Weighted Anderson clusters for the spin-(1, 1, 2) Heisenberg chain of linked triangles

Each cell n ∈ ℤ has spins aₙ, bₙ and cₙ of lengths 1, 1 and 2 (ħ = 1), and

H = Σₙ [aₙ·bₙ + bₙ·cₙ + aₙ·cₙ − 1.5 cₙ·aₙ₊₁].

Bound the ground-state energy per cell, e, by sharing each coupling among its copies in a finite cluster, equally and then optimally.

Gaps come from the printed, rounded bounds.

If the translates of K add up to H, then e is at least K's lowest level. All bounds are verified and rounded outwards. On the consecutive sites a₁, b₁, c₁, a₂ (written a₁…a₂), equal shares give

K = a₁·b₁ + b₁·c₁ + a₁·c₁ − (3/2) c₁·a₂.

The lowest sectors of K begin at −2.5 for total spin 0 (2 multiplets), −(6 + √79)/2 ≈ −7.4441 for 1 (6), −6.765 for 2 (7) and −5 for 3 (6). So e ≥ −7.445.

On b₁…c₂, equal shares give

K = a₂·b₂ + (1/2) (b₁·c₁ + b₂·c₂) + a₂·c₂ − (3/2) c₁·a₂.

The lowest sectors of K begin at −7.694 for total spin 0 (7 multiplets), −7.398 for 1 (19), −6.777 for 2 (24) and −5.827 for 3 (23). So e ≥ −7.694.

The lowest multiplet has ⟨b₁·c₁⟩ = −2.88 and ⟨b₂·c₂⟩ = −1.00. To first order, moving part of a positive coupling to a copy with a higher mean raises the level. Optimizing and rounding gives

K = a₂·b₂ + 0.3 b₁·c₁ + 0.7 b₂·c₂ + a₂·c₂ − 1.5 c₁·a₂.

The lowest sectors of K begin at −7.320 for total spin 0, −7.381 for 1, −6.880 for 2 and −6.116 for 3. So e ≥ −7.381. This cluster's −7.376 in the table below uses the shares before rounding.

Matrix-product states of bond dimension χ give e ≤ −6.728 (χ = 2), −7.051 (χ = 4), −7.103 (χ = 8), −7.119 (χ = 16), −7.124 (χ = 32) and −7.125 (χ = 48). For 9 of the 11 clusters tried, picked by their results, the table has the lower bound with equal shares, that level's total spin, and the bound with optimized shares. A gap is the distance to −7.125 as a fraction of |e| ≈ 7.125.

cluster | spins | states | equal shares | total spin | gap | optimized | gap | time
a₁…a₂ | 4 | 135 | −7.445 | 1 | 4.5% | −7.445 | 4.5% | 0.01 s
a₁…b₂ | 5 | 405 | −8.729 | 0 | 23% | −7.392 | 3.7% | 0.04 s
b₁…c₂ | 5 | 675 | −7.694 | 0 | 8.0% | −7.376 | 3.5% | 0.03 s
c₁…a₃ | 5 | 675 | −7.350 | 1 | 3.2% | −7.350 | 3.2% | 0.01 s
b₁…a₃ | 6 | 2025 | −7.565 | 1 | 6.2% | −7.350 | 3.2% | 0.07 s
c₁…b₃ | 6 | 2025 | −8.463 | 2 | 19% | −7.350 | 3.2% | 0.07 s
a₁…a₃ | 7 | 6075 | −7.300 | 1 | 2.5% | −7.240 | 1.6% | 0.1 s
c₁…c₃ | 7 | 10125 | −7.303 | 2 | 2.5% | −7.227 | 1.4% | 0.2 s
a₁…b₃ | 8 | 18225 | −8.119 | 0 | 14% | −7.233 | 1.5% | 0.8 s

So −7.227 ≤ e ≤ −7.125. The lower bound comes from the row c₁…c₃, by a separate certificate that is not printed. On c₁…b₃ optimizing gains 1.113. With the rest kept equal, reweighting aₙ·bₙ alone recovers over 99.9% of the unrounded gain; cₙ·aₙ₊₁ alone, 0.4% (separate gains need not add up).

On c₁…c₃, the rounded shares below, listed from left to right, prove e ≥ −7.237. This cluster's −7.227 in the table above uses the shares before rounding. At the optimum, some state of the lowest level gives all copies of a term one mean. The means are uncertified.

term | copies' means at equal shares | new shares | common mean at the optimum | trial state
aₙ·bₙ | 0.78, 0.79 | 0.75, 0.25 | 0.826 | 0.803
bₙ·cₙ | −2.83, −3.00 | 0.88, 0.12 | −2.832 | −2.814
aₙ·cₙ | −2.26, −2.36 | 0.68, 0.32 | −2.386 | −2.310
cₙ·aₙ₊₁ | 1.95, 1.86 | −0.46, −1.04 | 1.890 | 1.869

With coupling J on cₙ·aₙ₊₁, the cluster b₁…c₂ has these rounded best shares. The upper bounds use χ ≤ 16.

J | equal-share bound | shares of bₙ·cₙ | e ≥ | e ≤
−0.375 | −5.612 | 0.25, 0.75 | −5.355 | −5.242
−0.75 | −6.281 | 0.25, 0.75 | −5.984 | −5.783
−2.25 | −9.148 | 0.25, 0.75 | −8.852 | −8.548
−3 | −10.620 | 0.25, 0.75 | −10.329 | −10.008